Band bottom of a body-centred tetragonal array of antidots with space group I4/mmm

A particle in the infinite continuum has H = −∇²/(4π²) + V. The cell is spanned by perpendicular vectors of lengths 1, 1 and 0.8, with the extra translation (1/2, 1/2, 1/2). With centres in fractional coordinates, V = 2 in a cube of side 0.42 (parallel to the axes) centred at (0, 0, 0); and V = 0 elsewhere. Bound its least energy E₀.

Bounds are rounded outwards (lower ones down, upper ones up), and each term in a sum's upper bound is rounded up. Percentage widths come from the printed numbers.

The cubes fill f = 2×0.42³/0.8 ≈ 0.18522 of the cell. So ⟨V⟩ ≈ 0.37044, its variance is σ² ≈ 0.60365, and 0 ≤ E₀ ≤ 0.371. Wave vectors are listed in the reciprocal basis, so exp(2πi G·r) is periodic for integers G = (h, j, l) with h + j + l even, and |G|² = h² + j² + 1.5625l². The ground state is periodic, and every wave but the constant has kinetic energy t = |G|² ≥ 2. Temple's bound is ⟨V⟩ − σ²/(2 − ⟨V⟩) ≥ 0.000, no better than min V. Capping all those t at 2 lowers H to 2 + V minus 2 times the projector on the constant. So E is a lower bound if 2 + V − E is positive, with harmonic mean at least 2. At E = 0.194 that mean is 1/(0.18522/3.806 + 0.81478/1.806) ≈ 2.0007.

The Fourier coefficients are V(G) = V f F S, where F is the product of sin x/x at x = π × side × each Cartesian component of G, and S is the mean of exp(−2πi G·r) over the centres. Let w sum |V(G)|² over a set of equivalent G, so that by Parseval the w total σ². Off the constant, H ≥ t, so by the Schur complement any E below 2 with Σ w/(t − E) ≤ ⟨V⟩ − E is a lower bound. Try E = 0.166, with F and w calculated from unrounded values:

G | count | t | F | S | w | w/(t − 0.166) ≤
(1, 1, 0) | 4 | 2 | 0.539 | 1 | 0.1594 | 0.0870
(1, 0, 1) | 8 | 2.5625 | 0.444 | 1 | 0.2161 | 0.0902
(2, 0, 0) | 4 | 4 | 0.183 | 1 | 0.0183 | 0.0048
(0, 0, 2) | 2 | 6.25 | −0.047 | 1 | 0.000617 | 0.0002
(2, 1, 1) | 16 | 6.5625 | 0.081 | 1 | 0.0144 | 0.0023
(2, 2, 0) | 4 | 8 | 0.033 | 1 | 0.000610 | 0.0001
(1, 1, 2) | 8 | 8.25 | −0.026 | 1 | 0.000717 | 0.0001
(3, 1, 0) | 8 | 10 | −0.135 | 1 | 0.0201 | 0.0021

The remaining 0.1734, or 29% of σ², has t ≥ 10.25 and adds at most 0.0172. The total, 0.2040, is under ⟨V⟩ − E ≥ 0.2044, so E₀ ≥ 0.166, which is worse than 0.194.

Now keep all waves below t = Λ, and write [g] for a function's matrix in them. Schur's bound subtracts ([V²] − [V]²)/(Λ − E) from [V]. Capping the kinetic energy at Λ replaces [V] by [1/(Λ + V − E)]⁻¹ − Λ + E, since a positive g is at least [1/g]⁻¹. Either way, E is a lower bound if t plus that matrix has no eigenvalue below E.

waves | Λ | Ritz (upper) | Schur | capped | width/(⟨V⟩ − E₀) | time
1 | 2 | 0.38 | 0.05 | 0.19 | 154% | 2 ms
17 | 6.25 | 0.254 | 0.229 | 0.233 | 17% | 3 ms
47 | 10 | 0.253 | 0.238 | 0.240 | 11% | 5 ms
167 | 22.25 | 0.2483 | 0.2447 | 0.2449 | 2.8% | 28 ms
369 | 38.6 | 0.2478 | 0.2461 | 0.2462 | 1.3% | 0.2 s
995 | 72 | 0.24739 | 0.24678 | 0.24679 | 0.49% | 2.1 s

So 0.24679 ≤ E₀ ≤ 0.24739. The table's percentages take ⟨V⟩ − E₀ as 0.12305. From 167 waves on, the width falls about as Λ^−1.5. The Ritz state has kinetic energy 0.083, and 8.2% of its weight in the cubes, which fill 19%.

Second-order perturbation theory has Σw/t ≈ 0.0797 + 0.0843 + 0.0046 + 0.0001 + 0.0022 + 0.0001 + 0.0001 + 0.0020, plus at most 0.0170. Its energy, in [0.180, 0.198], is provably too low.

At other strengths:

V scaled by | ⟨V⟩ | capped, one wave | E₀ from 369 waves
−1 | −0.370 | −0.861 | [−0.6359, −0.6324]
0.25 | 0.093 | 0.076 | [0.0824, 0.0826]
1 | 0.370 | 0.194 | [0.2462, 0.2478]
4 | 1.482 | 0.305 | [0.495, 0.507]